Raising a lower bound a few Pauli strings at a time: 10 electrons in 8 orbitals of methanethiol

Methanethiol (CH₄S, SMILES CS). Bond lengths in Å: C–S 1.82; C–H3 1.09; S–H6 1.33. We keep 10 electrons in 8 localized RHF/6-31G orbitals, and freeze the other 16. Filled in the mean field: 1 = σ(S–H6), 2 = σ(C–H3), 3 = σ(C–S), 4 = sp(S), 5 = p(S). Empty: 6 = σ*(C–S), 7 = σ*(S–H6), 8 = σ*(C–H3).

We keep only the states in which each of the orbital pairs (1, 7), (2, 8) and (3, 6) holds one up and one down electron. Orbitals 4 and 5 stay full. Each electron is then a qubit, which is 0 in the first orbital of its pair and 1 in the second. Qubits 1, 2 and 3 are the pairs' up electrons, and 4, 5 and 6 their down electrons. Leaving out states can only raise the energy, so a lower bound for these qubits is not one for the whole active space. In Pauli strings, with rounded coefficients in millihartree and without its constant or any very small terms, H is defined as the average of this sum and its image under the exchange of qubits 1 ↔ 4, 2 ↔ 5 and 3 ↔ 6:
−12 X1 − 709 Z1 + 2 X2 − 861 Z2 + 23 X3 − 656 Z3 + 15 X1X2 − 28 X1X3 + 3 X1Z3 + 140 X1X4 + 8 X1Z4 + 13 Z1Z4 + 15 X1X5 − 51 X1X6 + 3 X1Z6 − 2 Z1X6 + 60 X2X3 − 6 X2Z3 − 2 Z2X3 + 157 X2X5 + 16 X2Z5 + 13 Z2Z5 + 88 X2X6 − 10 X2Z6 + 130 X3X6 − 16 X3Z6 + 14 Z3Z6

E₀ is the lowest eigenvalue of this H. Its energy is linear in the moments, the expectation values of Pauli strings. As H is real, we can take the state to be real, so that strings with an odd number of Y's have moment zero. We also average the state over the exchange, so that a string and its image have the same moment. Minimizing ⟨H⟩ over all values of the moments that meet a chosen set of necessary conditions is a semidefinite program, and gives a lower bound (the moment or sum-of-squares hierarchy, or bootstrap).

The conditions that we impose are:
- Box bounds: every moment is within ±1.
- The square O†O has ⟨O†O⟩ ≥ 0 for every real combination O of the operators in a chosen basis, so that their moment matrix ⟨A†B⟩ is positive semidefinite. The basis can hold 1 and any string on one or two qubits, times i if it has an odd number of Y's. Products follow from X² = Y² = Z² = 1, XY = iZ, YZ = iX and ZX = iY. A moment enters the program when it first appears in H or in a condition, so a larger basis can bring new unknowns. So we test a candidate on the known part of its matrix, leaving out the operators whose products with it are new moments.

This H is small enough to diagonalize, so we do that first. To make a trial state, we take the main kets of the exact lowest state, and optimize and round their amplitudes. This trial state, which we don't normalize, gives an upper bound. Its kets give the qubits in order, with Z = 1 on 0 and Z = −1 on 1.
ψ = 200|000000⟩ − 19|100100⟩ − 19|001001⟩ − 18|010010⟩ − 5|001010⟩ − 5|010001⟩ + 3|001100⟩ + 3|100001⟩ − 2|011000⟩ + 2|110110⟩ + 2|101101⟩ − 2|000011⟩ + 2|011011⟩
Its energy is U ≈ −2229.621, and its correlation energy, counted from its first ket, is 44. By the gap we mean U minus the lower bound, and by a gain or loss a rise or fall of the lower bound. We also use E₀ to judge our progress and decide when to stop.

We start with these operators in the basis:
Basis: 1
The bound is then −3053.

At each step we look for single operators or small groups that would rule out the current minimizer, and shortlist them, mainly by cheap estimates that use ψ. We try each candidate by solving again, and keep the one that raises the bound most per operator. Those that we show or work through are picked afterwards: the winner, and a sample that favours large gains and violations. Choices are made before rounding, and ties or very near ties are broken arbitrarily. Gains, losses and computed bounds follow from the rounded gaps, so a very small gain or loss shows as zero. Moments, matrix entries, weights and other diagnostics are each rounded from unrounded values, so they can disagree in the last digits, or show as zero when small. Numbers are computed in floating point unless they are called proved. Proved bounds are rounded outwards, and the windows between them come from the printed numbers, as do percentages. By the minimizer we mean the optimal moments, taken near their analytic centre if they aren't unique.

The dual solution is a certificate: it writes ⟨H⟩ as the bound plus nonnegative terms, such as weighted squares. A term's slack is its value in ψ, so the slacks add up to the gap and show where the bound, or ψ, falls short. In a tight certificate, an operator's square can therefore have a large weight only if the operator nearly annihilates ψ. A certificate's split into squares isn't unique, so squares that we quote in different places can come from different splits. In tables, O combines the new operators, and perhaps some already in the basis, so that its square has a negative average at the minimizer.

Step 1. The gap is 823. We try 12 candidates, and show 7.
Terms with most slack, taking at most one from each block: 157(1 + ⟨X2X5⟩) has 129; 140(1 + ⟨X1X4⟩) has 114.
The off-diagonal moments that lower the minimizer's energy most, relative to ψ, are ⟨X2X5⟩ = −1 (−0.18 in ψ; coefficient 157 in ⟨H⟩, counting every term with this moment), ⟨X1X4⟩ = −1 (−0.19 in ψ; coefficient 140 in ⟨H⟩) and ⟨X3X6⟩ = −1 (−0.19 in ψ; coefficient 130 in ⟨H⟩).
add | O | ⟨O†O⟩ | in ψ | gain
X1, Z3, X6 | X1 + Z3 − X6 − 1 | −8.0 | 2.0 | 52
X1, X1Z3, X1X6 | X1 − X1Z3 + X1X6 − 1 | −8.0 | 2.0 | 52
X2, X2X3, X2Z6 | X2 + X2X3 − X2Z6 + 1 | −8.0 | 2.0 | 36
Z2, iY2X5 | Z2 + 0.7 iY2X5 − 0.7 | −0.82 | 0.36 | 142
Z3, Z3X5, Z3X6 | Z3 + Z3X5 + Z3X6 − 1 | −8.0 | 2.0 | 36
X1X4, X4X6 | X1X4 − X4X6 + 1 | −3.0 | 2.6 | 56
X2X5, X3X5 | X2X5 + X3X5 + 1 | −3.0 | 2.5 | 119
We keep Z2 and iY2X5. To see why Z2 and the constant go together, note that Z2|000000⟩ = |000000⟩. So this ket of ψ is annihilated by Z2 − 1. Its square averages to 0.035 in ψ, against 1.0 for Z2 alone. The new certificate has Z2 in the square of Z2 + 0.18 iY2X5 − 0.98, with weight 438, and its cross terms with Z2 supply all of the coefficient 157 of ⟨X2X5⟩ in ⟨H⟩.

Step 2. The gap is 681. We try 28 candidates, and show 10.
(a) The minimizer has ⟨X2X3⟩ = −1 (−0.01 in ψ; coefficient 60 in ⟨H⟩), ⟨X2X6⟩ = −1 (−0.05 in ψ; coefficient 88 in ⟨H⟩) and ⟨X2X5⟩ = −0.18. For O = iY2X6 + 0.8 Z2 + 0.8 iY2X5,
⟨O†O⟩ = 2.28 + 1.6⟨X2X6⟩ + 1.6⟨X2X3⟩ + 1.28⟨X2X5⟩ = 2.28 − 1.60 − 1.60 − 0.23 = −1.15, against 2.0 in ψ.
Adding iY2X6 would constrain ⟨X2X6⟩ and ⟨X2X3⟩, whose box-bound terms have slack 84 + 59 = 143. It gains 100.
(b) The minimizer has ⟨X2⟩ = −1 (0.00 in ψ; coefficient 2 in ⟨H⟩), ⟨X3⟩ = −1 (0.00 in ψ; coefficient 23 in ⟨H⟩), ⟨X2Z3⟩ = 1 (0.00 in ψ; coefficient −6 in ⟨H⟩), ⟨Z3⟩ = 1 and ⟨X3Z6⟩ = 1. For O = iY2 + Z2 − iY2Z3 + iY2X6,
⟨O†O⟩ = 4 + 2⟨X2⟩ − 2⟨Z3⟩ + 2⟨X3⟩ − 2⟨X2Z3⟩ + 2⟨X2X6⟩ − 2⟨X3Z6⟩ = 4.00 (diagonal) − 12.00 (cross terms) = −8.00, against 1.9 in ψ.
Adding iY2, iY2Z3 and iY2X6 would constrain ⟨X2X6⟩, ⟨X2X3⟩, ⟨X3⟩, ⟨X3Z6⟩ and 4 more, whose box-bound terms have slack 84 + 59 + 23 + 16 + 31 = 213. They gain 156, and separately they gain 2, 7 and 100.
Gains from other candidates: Z1 and iY1X4 → 127; X3 → 4; X2Z3 → 5; Z2X3 → 4; Z2X5 → 5; Z2Z5 → 26; X2Z6 → 9; iY2Z6 → 12.
We keep iY2X6.

Step 3. The gap is 581. We try 30 candidates, and show 10.
Terms with most slack: 140(1 + ⟨X1X4⟩) has 114; 130(1 + ⟨X3X6⟩) has 106.
Off the diagonal, the energy is lowered most by ⟨X1X4⟩ = −1 (−0.19 in ψ; coefficient 140 in ⟨H⟩), ⟨X3X6⟩ = −1 (−0.19 in ψ; coefficient 130 in ⟨H⟩), ⟨X2X3⟩ = −1 (−0.01 in ψ; coefficient 60 in ⟨H⟩) and ⟨X1X6⟩ = 1 (0.03 in ψ; coefficient −51 in ⟨H⟩).
The minimizer has ⟨X2Z3⟩ = 1 (0.00 in ψ; coefficient −6 in ⟨H⟩) and ⟨Z2⟩ = 1.00. For O = Z2 + X2Z3 − 1.4,
⟨O†O⟩ = 3.96 − 2.8⟨Z2⟩ − 2.8⟨X2Z3⟩ = 3.96 − 2.80 − 2.80 = −1.64, against 1.2 in ψ.
Adding X2Z3 would bring in the new moments ⟨Z2Z3X5⟩ and ⟨Z2Z3X6⟩, and constrain ⟨X2Z3⟩, whose box-bound term has slack 6. It gains 5. The new minimizer satisfies this square mainly by moving ⟨X2Z3⟩ from 1 to 0.09.
Other candidates:
add | O | ⟨O†O⟩ | in ψ | gain
Z1, iY1X4 | Z1 + 0.7 iY1X4 − 0.7 | −0.82 | 0.34 | 126
iY2, iY2Z3 | iY2 − iY2Z3 + iY2X5 + iY2X6 | −8.0 | 2.0 | 56
Z3, iY3X6 | Z3 + 0.7 iY3X6 − 0.7 | −0.82 | 0.35 | 117
X1X4, X4X6 | X1X4 − X4X6 + 1 | −3.0 | 2.6 | 56
iY2Z3 | iY2Z3 − iY2X5 − iY2X6 | −3.0 | 3.0 | 25
Y2Y5 | iY2X5 − 0.7 Y2Y5 + 0.7 iY2X6 | −0.82 | 0.59 | 39
Y2Y6 | iY2X6 + 0.7 iY2X5 − 0.7 Y2Y6 | −0.82 | 0.59 | 44
iY2Z6 | iY2Z6 − 0.7 Z2 − 0.7 iY2X5 | −0.90 | 1.8 | 16
iZ2Y6 | iY2X6 + 0.7 iY2X5 + 0.7 iZ2Y6 | −0.82 | 2.0 | 9
We keep Z1 and iY1X4. Note that Z1|000000⟩ = |000000⟩. So this ket of ψ is annihilated by Z1 − 1. Its square averages to 0.037 in ψ, against 1.0 for Z1 alone. The new certificate has Z1 in the square of Z1 + 0.19 iY1X4 − 0.98, with weight 361, and its cross terms with Z1 supply all of the coefficient 140 of ⟨X1X4⟩ in ⟨H⟩.

Step 4. The gap is 455. We try 29 candidates, and show 9.
The minimizer has ⟨X1X5⟩ = −1 (0.00 in ψ; coefficient 15 in ⟨H⟩), ⟨X1X2⟩ = −1 (0.00 in ψ; coefficient 15 in ⟨H⟩) and ⟨X1X4⟩ = −0.19. For O = iY1X2 + 0.8 Z1 + 0.8 iY1X4,
⟨O†O⟩ = 2.28 + 1.6⟨X1X2⟩ + 1.6⟨X1X5⟩ + 1.28⟨X1X4⟩ = 2.28 − 1.60 − 1.60 − 0.24 = −1.16, against 2.0 in ψ.
Adding iY1X2 would bring in the new moment ⟨Y1Y2⟩, and constrain ⟨X1X5⟩ and ⟨X1X2⟩, whose box-bound terms have slack 15 + 15 = 30. It gains 18.
Other candidates:
add | O | ⟨O†O⟩ | in ψ | gain
iY2 | iY2 + iY2X5 + iY2X6 | −3.0 | 3.0 | 19
Z5 | Z2 + Z5 − 1 | −3.0 | 1.1 | 26
iY1X3 | iY1X3 − 0.8 Z1 − 0.8 iY1X4 | −1.2 | 2.0 | 33
X1X6 | Z1 + X1X6 − 1.4 | −1.6 | 1.1 | 40
iY1X6 | iY1X6 − 0.8 Z1 − 0.8 iY1X4 | −1.2 | 2.0 | 59
iY2X3 | Z2 + 0.7 iY2X3 − 0.7 | −0.82 | 0.59 | 48
iY2Z3 | iY2Z3 − iY2X5 − iY2X6 | −3.0 | 3.0 | 26
Z2Z5 | Z2 − Z2Z5 − 1 | −3.0 | 1.1 | 26
We keep iY1X6.

Step 5. The gap is 396. We try 29 candidates, and show 8.
Terms with most slack: 130(1 + ⟨X3X6⟩) has 106; 14(1 + ⟨Z3Z6⟩) has 28; 13(1 + ⟨Z1Z4⟩) has 26.
Off the diagonal, the energy is lowered most by ⟨X3X6⟩ = −1 (−0.19 in ψ; coefficient 130 in ⟨H⟩), ⟨X2X3⟩ = −1 (−0.01 in ψ; coefficient 60 in ⟨H⟩), ⟨X1X3⟩ = 1 (−0.01 in ψ; coefficient −28 in ⟨H⟩) and ⟨X3⟩ = −1 (0.00 in ψ; coefficient 23 in ⟨H⟩).
The minimizer has ⟨X1X3⟩ = 1 (−0.01 in ψ; coefficient −28 in ⟨H⟩), ⟨X1⟩ = 1 (0.00 in ψ; coefficient −12 in ⟨H⟩) and ⟨X3⟩ = −1 (0.00 in ψ; coefficient 23 in ⟨H⟩). For O = iY1 − iY1X4 + iY1X6,
⟨O†O⟩ = 3 − 2⟨X1⟩ + 2⟨X3⟩ − 2⟨X1X3⟩ = 3.00 − 2.00 − 2.00 − 2.00 = −3.00, against 3.0 in ψ.
Adding iY1 would bring in the new moments ⟨Y1Y2X5⟩ and ⟨Y1Y2X6⟩, and constrain ⟨X3⟩ and ⟨X1⟩, whose box-bound terms have slack 23 + 12 = 35. It gains 24.
Other candidates:
add | O | ⟨O†O⟩ | in ψ | gain
iY2 | iY2 + iY2X5 + iY2X6 | −3.0 | 3.0 | 19
Z3, iY3X6 | Z3 + 0.7 iY3X6 − 0.7 | −0.82 | 0.35 | 117
iY1Z3 | iY1Z3 + iY1X4 − iY1X6 | −3.0 | 3.0 | 9
Z1X6 | Z1 + Z1X6 − 1 | −3.0 | 1.0 | 12
iY2X3 | Z2 + 0.7 iY2X3 − 0.7 | −0.82 | 0.59 | 48
Y2Y5 | iY2X5 − 0.7 Y2Y5 + 0.7 iY2X6 | −0.82 | 0.59 | 40
Y2Y6 | iY2X6 + 0.7 iY2X5 − 0.7 Y2Y6 | −0.82 | 0.59 | 45
We keep Z3 and iY3X6. Note that Z3|000000⟩ = |000000⟩. So this ket of ψ is annihilated by Z3 − 1. Its square averages to 0.040 in ψ, against 1.0 for Z3 alone. The new certificate has Z3 in the square of Z3 + 0.19 iY3X6 − 0.98, with weight 334, and its cross terms with Z3 supply all of the coefficient 130 of ⟨X3X6⟩ in ⟨H⟩.

Step 6. The gap is 278.5. We try 30 candidates, and show 13.
Terms with most slack: 14(1 + ⟨Z3Z6⟩) has 28; 13(1 + ⟨Z1Z4⟩) has 26.
(a) The minimizer has ⟨X2X3⟩ = −1 (−0.01 in ψ; coefficient 60 in ⟨H⟩) and ⟨Z2⟩ = 1.00. For O = Z2 + 0.7 iY2X3 − 0.7,
⟨O†O⟩ = 1.98 + 1.4⟨X2X3⟩ − 1.4⟨Z2⟩ = 1.98 − 1.40 − 1.40 = −0.82, against 0.59 in ψ.
Adding iY2X3 would bring in the new moments ⟨Y1Y2X3X4⟩ and ⟨Y1Y2X3X6⟩, and constrain ⟨X2X3⟩, whose box-bound term has slack 22. It gains 44.6.
(b) The minimizer has ⟨Z1Z4⟩ = −1 (1.00 in ψ) and ⟨Z1⟩ = 0.99. For O = Z1 + Z4 − 1,
⟨O†O⟩ = 3 + 2⟨Z1Z4⟩ − 4⟨Z1⟩ = 3.00 − 2.00 − 3.96 = −2.96, against 1.1 in ψ.
Adding Z4 would bring in the new moments ⟨Y1Y4⟩, ⟨Z1Z5⟩ and ⟨Z1Z6⟩, and constrain ⟨Z1Z4⟩, whose box-bound term has slack 26. It gains 25.8.
Gains from other candidates: X1 → 17.9; X3 and Z2X3 → 21.0; X6 → 35.7; iY1X2 → 27.0; Z1X4 → 18.1; Z1Z4 → 26.0; iY2Z3 → 25.5; iY2X4 → 16.1; Y2Y5 → 39.6; Z2Z5 → 26.0; Z3X6 → 36.7.
We keep iY2X3.

Step 7. The gap is 233.9. We try 29 candidates, and show 11.
(a) The minimizer has ⟨X1⟩ = 1 (0.00 in ψ; coefficient −12 in ⟨H⟩), ⟨X3⟩ = −1 (0.00 in ψ; coefficient 23 in ⟨H⟩), ⟨X1Z3⟩ = −1 (0.00 in ψ; coefficient 3 in ⟨H⟩), ⟨Z3⟩ = 0.98, ⟨X1X6⟩ = −0.12 and ⟨X3Z6⟩ = 1. For O = Z6 − 0.8 X3 + 0.8 X4 − 1,
⟨O†O⟩ = 3.28 − 1.6⟨X3Z6⟩ + 1.6⟨X1Z3⟩ − 2⟨Z3⟩ − 1.28⟨X1X6⟩ + 1.6⟨X3⟩ − 1.6⟨X1⟩ = 3.28 (diagonal) − 8.21 (cross terms) = −4.93, against 1.3 in ψ.
Adding X3, X4 and Z6 would bring in 7 new moments, and constrain ⟨Z3Z6⟩, ⟨X3⟩, ⟨X3Z6⟩, ⟨X1⟩ and 4 more, whose box-bound terms have slack 28 + 23 + 16 + 12 + 16 = 95. They gain 89.1, and separately they gain 21.1, 21.9 and 26.9.
(b) The minimizer has ⟨X2⟩ = −1 (0.00 in ψ; coefficient 2 in ⟨H⟩) and ⟨X2Z3⟩ = 1 (0.00 in ψ; coefficient −6 in ⟨H⟩). For O = X2 − Z3 + 1,
⟨O†O⟩ = 3 − 2⟨X2Z3⟩ + 2⟨X2⟩ − 2⟨Z3⟩ = 3.00 − 2.00 − 2.00 − 1.96 = −2.96, against 1.0 in ψ.
Adding X2 would bring in the new moments ⟨Z1X2⟩ and ⟨Z2X6⟩, and constrain ⟨X2Z5⟩, ⟨X2Z3⟩, ⟨X2⟩ and ⟨Z2X3⟩, whose box-bound terms have slack 16 + 6 + 2 + 2 = 26. It gains 9.3.
Gains from other candidates: X1 → 17.8; X1, X3 and Z6 → 92.5; iY1 → 23.7; iY3 and Z3Z6 → 66.7; X4 → 21.9; X4, X6 and Z6 → 93.2; X5 → 20.1; Z3X6 → 36.5; Z3Z6 → 28.0.
We keep Z3X6. The new certificate has Z3X6 in the square of Z3 + 0.26 iY3X6 + 0.14 Z3X6 − 0.88, with weight 64, and its cross terms with Z3X6 supply all of the coefficient −16 of ⟨X3Z6⟩ in ⟨H⟩.

Step 8. The gap is 197.4. We try 30 candidates, and show 13.
(a) The minimizer has ⟨Z3Z6⟩ = −1 (1.00 in ψ) and ⟨Z3⟩ = 0.99. For O = Z3 − Z3Z6 − 1,
⟨O†O⟩ = 3 − 4⟨Z3⟩ + 2⟨Z3Z6⟩ = 3.00 − 3.96 − 2.00 = −2.96, against 1.1 in ψ.
Adding Z3Z6 would bring in 5 new moments, and constrain ⟨Z3Z6⟩, whose box-bound term has slack 28. It gains 30.2.
(b) For O = Z3 + Z6 − 1,
⟨O†O⟩ = 3 + 2⟨Z3Z6⟩ − 4⟨Z3⟩ = 3.00 − 2.00 − 3.96 = −2.96, against 1.1 in ψ.
Adding Z6 would bring in 5 new moments, and constrain ⟨Z3Z6⟩, whose box-bound term has slack 28. It gains 28.9.
Gains from other candidates: X1 → 17.9; X1, X2 and Z6 → 80.0; iY1 → 14.0; X4 and Z6 → 53.0; X5 → 20.2; Z1Z3 → 3.3; Z1X4 → 18.0; Z1Z4 → 26.0; iY1X5 → 25.9; Z1X6 → 13.4; X2Z5 → 14.4.
We keep Z3Z6. Note that Z3Z6|000000⟩ = Z3|000000⟩. So this ket of ψ is annihilated by Z3Z6 − Z3. Its square averages to 0.040 in ψ, against 1.0 for Z3Z6 alone. The new certificate has Z3Z6 in the square of Z3 − 0.5 Z3Z6 + 0.19 iY3X6 − 0.48 + …, with weight 103.

Step 9. The gap is 167.2. We try 29 candidates, and show 14.
Terms with most slack: 13(1 + ⟨Z1Z4⟩) has 26; 13(1 + ⟨Z2Z5⟩) has 26; 16(1 + ⟨X2Z5⟩) has 16.
(a) The minimizer has ⟨Z1Z4⟩ = −1 (1.00 in ψ) and ⟨Z1⟩ = 0.99. For O = Z1 − Z1Z4 − 1,
⟨O†O⟩ = 3 − 4⟨Z1⟩ + 2⟨Z1Z4⟩ = 3.00 − 3.96 − 2.00 = −2.96, against 1.1 in ψ.
Adding Z1Z4 would bring in 5 new moments, and constrain ⟨Z1Z4⟩, whose box-bound term has slack 26. It gains 26.0.
(b) The minimizer has ⟨X1X3⟩ = 1 (−0.01 in ψ; coefficient −28 in ⟨H⟩), ⟨X1Z4⟩ = −1 (0.00 in ψ; coefficient 8 in ⟨H⟩) and ⟨Z1X6⟩ = 1 (0.00 in ψ; coefficient −2 in ⟨H⟩). For O = X1 − iY1X4 + iY1X6,
⟨O†O⟩ = 3 + 2⟨X1Z4⟩ − 2⟨Z1X6⟩ − 2⟨X1X3⟩ = 3.00 − 2.00 − 2.00 − 2.00 = −3.00, against 3.0 in ψ.
Adding X1 would bring in the new moments ⟨X1Z2⟩, ⟨X1Z3X6⟩ and ⟨X1Z3Z6⟩, and constrain ⟨X1⟩, ⟨X1Z4⟩, ⟨X1Z3⟩ and ⟨Z1X6⟩, whose box-bound terms have slack 12 + 8 + 3 + 2 = 25. It gains 17.9.
Gains from other candidates: iY1 → 12.0; X2 → 9.3; X4, Z1X4 and Z1Z4 → 48.9; Z4 → 25.8; Z5 → 25.0; X1X2 → 13.3; iX1Y2 → 24.7; iY1X2 → 25.2; iY1X5 → 25.9; Z2Z5 → 25.7; Z3X4 → 17.0; Z3X5 → 4.0.
We keep Z1Z4. Note that Z1Z4|000000⟩ = Z1|000000⟩. So this ket of ψ is annihilated by Z1Z4 − Z1. Its square averages to 0.037 in ψ, against 1.0 for Z1Z4 alone. The new certificate has Z1Z4 in the square of Z1 − 0.71 Z1Z4 + 0.12 iY1X4 − 0.24 + …, with weight 190.

Step 10. The gap is 141.2. We try 30 candidates, and show 8.
(a) The minimizer has ⟨X1X3⟩ = 1 (−0.01 in ψ; coefficient −28 in ⟨H⟩), ⟨X1Z4⟩ = −1 (0.00 in ψ; coefficient 8 in ⟨H⟩) and ⟨Z1X6⟩ = 1 (0.00 in ψ; coefficient −2 in ⟨H⟩). For O = X1 − iY1X4 + iY1X6,
⟨O†O⟩ = 3 + 2⟨X1Z4⟩ − 2⟨Z1X6⟩ − 2⟨X1X3⟩ = 3.00 − 2.00 − 2.00 − 2.00 = −3.00, against 3.0 in ψ.
Adding X1 would bring in the new moments ⟨X1Z2⟩, ⟨X1Z3X6⟩ and ⟨X1Z3Z6⟩, and constrain ⟨X1⟩, ⟨X1Z4⟩, ⟨X1Z3⟩ and ⟨Z1X6⟩, whose box-bound terms have slack 12 + 8 + 3 + 2 = 25. It gains 21.7.
(b) The minimizer has ⟨X1X5⟩ = −1 (0.00 in ψ; coefficient 15 in ⟨H⟩), ⟨X1X2⟩ = −1 (0.00 in ψ; coefficient 15 in ⟨H⟩), ⟨X2X3⟩ = −0.02, ⟨X2X5⟩ = −0.17 and ⟨X2X6⟩ = −0.08. For O = iY2X4 + 0.6 Z2 + 0.6 iY2X5 − 0.5 iY2X6,
⟨O†O⟩ = 1.97 + 1.2⟨X1X5⟩ + 1.2⟨X1X2⟩ − ⟨X1X3⟩ + 0.72⟨X2X5⟩ − 0.6⟨X2X6⟩ − 0.6⟨X2X3⟩ = 1.97 (diagonal) − 3.46 (cross terms) = −1.49, against 1.9 in ψ.
Adding iY2X4 would bring in the new moments ⟨Z1Y2Y4⟩ and ⟨X1X3Y5Y6⟩, and constrain ⟨X1X5⟩, ⟨X1X2⟩ and ⟨X1X3⟩, whose box-bound terms have slack 15 + 15 + 7 = 37. It gains 24.7.
Gains from other candidates: iY1, iY1Z4 and Z1X4 → 20.0; X1X2 → 14.3; Z1X4 → 19.9; iY1X5 → 25.8; Z2Z5 → 25.7; Z3X4 → 17.9.
We keep iY1X5.

Step 11. The gap is 115.4. We try 30 candidates, and show 9.
Off the diagonal, the energy is lowered most by ⟨X1X3⟩ = 0.83 (−0.01 in ψ; coefficient −28 in ⟨H⟩), ⟨X2Z5⟩ = −1 (0.00 in ψ; coefficient 16 in ⟨H⟩) and ⟨X1⟩ = 1 (0.00 in ψ; coefficient −12 in ⟨H⟩).
add | O | ⟨O†O⟩ | in ψ | gain
X1 | X1 + Z3 − 1 | −3.0 | 1.0 | 20.0
iY2, iY2Z3, iY2Z6 | iY2 + Z2 − 0.6 iY2Z3 − 0.6 iY2Z6 | −3.3 | 1.1 | 18.0
Z5 | Z2 + Z5 − 1 | −2.9 | 1.1 | 25.0
iY1X2 | Z1 + 0.5 iY1X2 − 0.9 | −0.31 | 0.29 | 3.9
Z1Z2, Z1Z5 | Z1 − Z1Z2 − Z1Z5 | −2.9 | 1.1 | 25.1
Z2X4 | Z2 − 0.7 Z1Z4 − 0.7 Z2X4 | −0.79 | 0.61 | 9.6
X2Z5 | Z2 − X2Z5 − 1.4 | −1.6 | 1.2 | 14.3
Z2Z5 | Z2 − Z2Z5 − 1 | −2.9 | 1.1 | 25.8
Z3X4 | Z3 − Z3X4 − 1 | −3.0 | 1.0 | 16.7
We keep Z2Z5.

Steps 12 to 27, showing only what we keep:
step | gap | add | O | ⟨O†O⟩ | in ψ | gain
12 | 89.6 | X5 | Z3 − X5 − 1 | −3.0 | 1.0 | 26.8
13 | 62.8 | X4 | Z1 + X4 − 1 | −3.0 | 1.0 | 22.9
14 | 39.9 | Y1Y4 | iY1X4 − 0.8 Y1Y4 − 0.6 iY1X6 | −0.59 | 0.44 | 20.2
15 | 19.68 | Z6 | Z6 + 0.6 X4 − 0.6 X5 − 0.6 | −1.6 | 0.90 | 9.05
16 | 10.63 | X6 | Z1 − X6 + 0.6 Z3X6 − 0.6 | −1.5 | 0.37 | 2.68
17 | 7.95 | iZ5Y6 | Z6 − iZ5Y6 − 0.6 Z3 − 0.6 Z3X6 | −1.7 | 0.35 | 2.03
18 | 5.92 | iY1X3 | Z1 + iY1X4 − 0.8 Y1Y4 − 0.2 iY1X3 − 0.2 iY1X6 − 0.8 | −0.029 | 0.049 | 1.51
19 | 4.41 | Y2Y6 | Z2Z5 + iY2X6 − 0.9 Y2Y6 − 0.9 | −0.22 | 0.050 | 1.33
20 | 3.08 | iZ3Y5 | Z3Z6 − 0.8 X5 − 0.7 iZ3Y5 − 1 | −0.086 | 0.056 | 0.77
21 | 2.311 | iX1Y2 | iY2X6 − Y2Y6 + 0.2 iY2X3 − 0.07 iX1Y2 + 0.06 Z6 | −0.0030 | 0.0028 | 0.743
22 | 1.568 | Y2Y3 | iY2X3 + iY2X6 − 0.8 Y2Y3 − 0.8 Y2Y6 | −0.044 | 0.011 | 0.295
23 | 1.273 | iY2X4 | (no short one found with round coefficients and a sizeable violation) | – | – | 0.221
24 | 1.052 | Y1Y2 | iX1Y2 − Y1Y2 − iY2X6 + 0.9 Y2Y6 − 0.2 iY2X3 + 0.2 iY2X4 | −0.070 | 0.0083 | 0.199
25 | 0.853 | X2 | Z2Z5 − 0.4 X5 − 0.35 iZ3Y5 − 0.1 X2 + 0.06 Y2Y6 − 1 | −0.0077 | 0.011 | 0.141
26 | 0.712 | iY4Z6 | Z3X6 − 0.9 X4 − 0.9 X6 − 0.8 iY4Z6 | −0.15 | 0.093 | 0.149
27 | 0.563 | iY2 | X2 + iY2 + Z3X6 − 0.9 X6 | −0.092 | 0.066 | 0.069

With 30 operators added, the bound is −2230.115 and the gap is 0.494. We stop here to keep the program small.

Putting every allowed operator into the basis would leave a gap of 0.262.

To see which of the first 18 choices still matter, we take each out of the final basis in turn:
operators | gain when added | loss if removed now
Z2, iY2X5 | 142 | 71.5
iY2X6 | 100 | 4.16
Z1, iY1X4 | 126 | 36.1
iY1X6 | 59 | 0.133
Z3, iY3X6 | 117 | 5.14
iY2X3 | 44.6 | 3.82
Z3X6 | 36.5 | 0.213
Z3Z6 | 30.2 | 0.009
Z1Z4 | 26.0 | 25.97
iY1X5 | 25.8 | 0.014
Z2Z5 | 25.8 | 25.96
X5 | 26.8 | 0.111
X4 | 22.9 | 14.04
Y1Y4 | 20.2 | 0.022
Z6 | 9.05 | 3.44
X6 | 2.68 | 2.049
iZ5Y6 | 2.03 | 0.007
iY1X3 | 1.51 | 0.044

A cheaper search takes the candidate with the highest score per operator at each step, without trying the others. Let −v be the lowest eigenvalue that the candidate's block would have at the minimizer, and s the average in ψ of that eigenvector's square. From the same start, each score picks up to 13 operators, and stops sooner if it finds no candidate that fits. These are its picks, and the gap after each:
By the violation v: X1, X3 and X4 → 744; X2 → 713; Z6 → 677; X5 → 547; Z3 → 515; Z2 → 497; Z5 → 471; Z4 → 461; Z1 → 435; iY3X6 → 319; iY3X5 → 292.4.
By the relative violation v/(v + s): Z2 and X3 → 819; Z4 → 815; X1Z4 → 799; Z6 → 767; X1Z6 → 761; Z3Z6 → 729; Z1 → 701; Z5 → 675; iX3Y6 → 558; iY1X4 → 433; iX1Y4 → 431; iY3Z6 → 431.
By their product v²/(v + s): X1, Z3 and X6 → 771; X4 → 712; X2 and X5 → 547; Z6 → 515; Z2, Z5 and Z2Z5 → 471; Z1, Z4 and Z1Z4 → 435.
The search above left 115.4 after 13 operators.

The sum-of-squares certificate for the conditions that we chose, rounded to rational numbers and verified in exact arithmetic, proves E₀ ≥ −2230.115. These are some of its main squares:
weight | operator | slack
433 | Z2 + 0.18 iY2X5 + 0.08 iY2X6 − 0.96 + … | 0.153
266 | Z1 + 0.19 iY1X4 − 0.04 Z1Z4 − 0.94 + … | 0.108
155 | iY2X6 − 0.95 Y2Y6 + 0.39 iY2X3 + 0.24 + … | 0.052
87 | Z6 − 0.24 Y2Y3 + 0.24 iY2X3 − 1.09 + … | 0.045
75 | iX1Y2 − 0.98 Y1Y2 + 0.19 iY2X4 − 0.03 Y2Y6 + … | 0.035
47 | Y2Y3 − 0.98 iY2X3 − 0.18 Y2Y6 − 0.13 Z3 + … | 0.017

With the trial state, we have proved −2230.115 ≤ E₀ ≤ −2229.620, a window of 0.495, or 1.1% of ψ's correlation energy. Our earlier diagonalization gave E₀ ≈ −2229.883, so the lower bound is off by 0.232 and the upper by 0.263.